Temple's bound with a proved gap for a 16-site piece of the square lattice in the Hubbard model

The sites, with one orbital each, lie on a square grid:

 1   2   3   4   5   6
 7   8   9  10  11  12
13  14              15  16

The 21 nearest-neighbour bonds are 1–2–3–4–5–6, 7–8–9–10–11–12, 13–14, 15–16, 1–7, 2–8, 3–9, 4–10, 5–11, 6–12, 7–13, 8–14 and 12–15. The Hamiltonian is H = −t Σ hᵢⱼ + U Σ nᵢ↑nᵢ↓, where hᵢⱼ = Σσ (c†ᵢσ cⱼσ + h.c.) hops along a bond. Here t = 1 and U = 4, so energies are in units of t.

With four electrons and total spin 0, this finite lattice model has 5,440 multiplets, with energies E₀ ≤ E₁ ≤ …. We bound E₀ from both sides, using only products of the Hamiltonian with vectors.

Bounds are rounded outwards: lower ones (including Temple's ρ) down, and upper ones (the mean energies) up. Differences and percentages come from the printed numbers.

Temple's inequality says that a state with mean energy m and variance σ² gives E₀ ≥ m − σ²/(ρ − m), provided that m < ρ ≤ E₁. It follows from ⟨(H − E₀)(H − ρ)⟩ ≥ 0. A Ritz value for E₁ is an upper bound, so it can't serve as ρ. But the repulsion is positive, so no level Eⱼ falls as U grows, and at U = 0 all are known. The one-electron levels are ±2.8956, ±2.4608, ±1.7859, ±1.2400, ±1.0542, ±0.6067, ±0.5945 and 0 (twice). Listing their occupations from the lowest up, the free singlets begin:

level | occupations | energy
E₀ | 22 | −10.7128
E₁ | 211 | −10.0379
E₂ | 121 | −9.6031
E₃ | 2101 | −9.4920
E₄ | 202 | −9.3630
E₅ | 21001 | −9.3062

The free E₁ gives ρ = −10.038, but at U = 4 the best trial state has m = −9.984110, which is above it. So start from E₂ ≥ −9.604 and raise U in steps, with the start and the steps planned from the numerical low spectrum up to the final U. Eⱼ ≥ x means that at most j levels lie below x, so finding i of them in a window under x leaves at most j − i below the window, there and at all larger U. Residuals verify each value to 10⁻⁴ (0.02 s in all, without the planning).

U | known | eigenvalues found below that | conclusion
1.75 | E₂ ≥ −9.604 | −9.6119 | E₁ ≥ −9.612

So ρ = −9.612 is valid at U = 4. The trial states are Lanczos vectors grown from the free ground singlet, which has Σ⟨nᵢ↑nᵢ↓⟩ = 0.0075 + 0.0235 + 0.0133 + 0.0219 + 0.0347 + 0.0095 + 0.0255 + 0.0650 + 0.0170 + 0.0224 + 0.0395 + 0.0178 + 0.0048 + 0.0068 + 0.0009 + 0.00002 ≈ 0.3101, and so m ≈ −10.7128 + 4×0.3101. The tridiagonal matrix begins with −9.47, −0.43, 1.21, 5.12, 0.61 on its diagonal and 2.02, 3.28, 6.81, 5.45 beside it. Lehmann's bound is Temple's for the vector of the same Krylov space that makes it highest. Widths are shares of the 0.512 that m gains in all.

Lanczos steps | m ≥ E₀ | σ² | ρ − m | Temple | width | Lehmann | width
0 | −9.472 | 4.08 | −0.140 | no bound | – | no bound | –
1 | −9.903 | 0.470 | 0.291 | −11.52 | 316% | −11.38 | 288%
2 | −9.949 | 0.212 | 0.337 | −10.58 | 123% | −10.38 | 84%
3 | −9.969 | 0.0561 | 0.357 | −10.13 | 31% | −10.09 | 24%
4 | −9.977 | 0.0322 | 0.365 | −10.066 | 17% | −10.025 | 9.4%
6 | −9.9824 | 0.00686 | 0.3704 | −10.001 | 3.6% | −9.9912 | 1.7%
8 | −9.9837 | 0.00161 | 0.3717 | −9.9881 | 0.86% | −9.9857 | 0.39%
10 | −9.984016 | 0.000329 | 0.372016 | −9.98491 | 0.17% | −9.98445 | 0.085%
12 | −9.984080 | 0.000080 | 0.372080 | −9.98430 | 0.043% | −9.984180 | 0.020%
15 | −9.984105 | 0.000023 | 0.372105 | −9.984167 | 0.012% | −9.984124 | 0.0037%
20 | −9.984110 | 0.00000040 | 0.372110 | −9.984112 | 0.00039% | −9.984111 | 0.00020%

Taking E₀ ≈ −9.984110, after three steps the upper bound is off by 0.015 and Temple's by 0.15. The inequality allows the admixed states to sit at ρ, 0.372 above E₀, while their typical excitation energy σ²/(m − E₀) is 0.0561/0.015 ≈ 3.7. The numerical E₁ ≈ −9.313 in place of ρ would narrow Temple's last bracket by a factor of 1.80. Temple's last bound is −9.984112, and Lehmann's best gives −9.984111 ≤ E₀ ≤ −9.984110. This singlet is nondegenerate, with the next at least 0.372110 higher.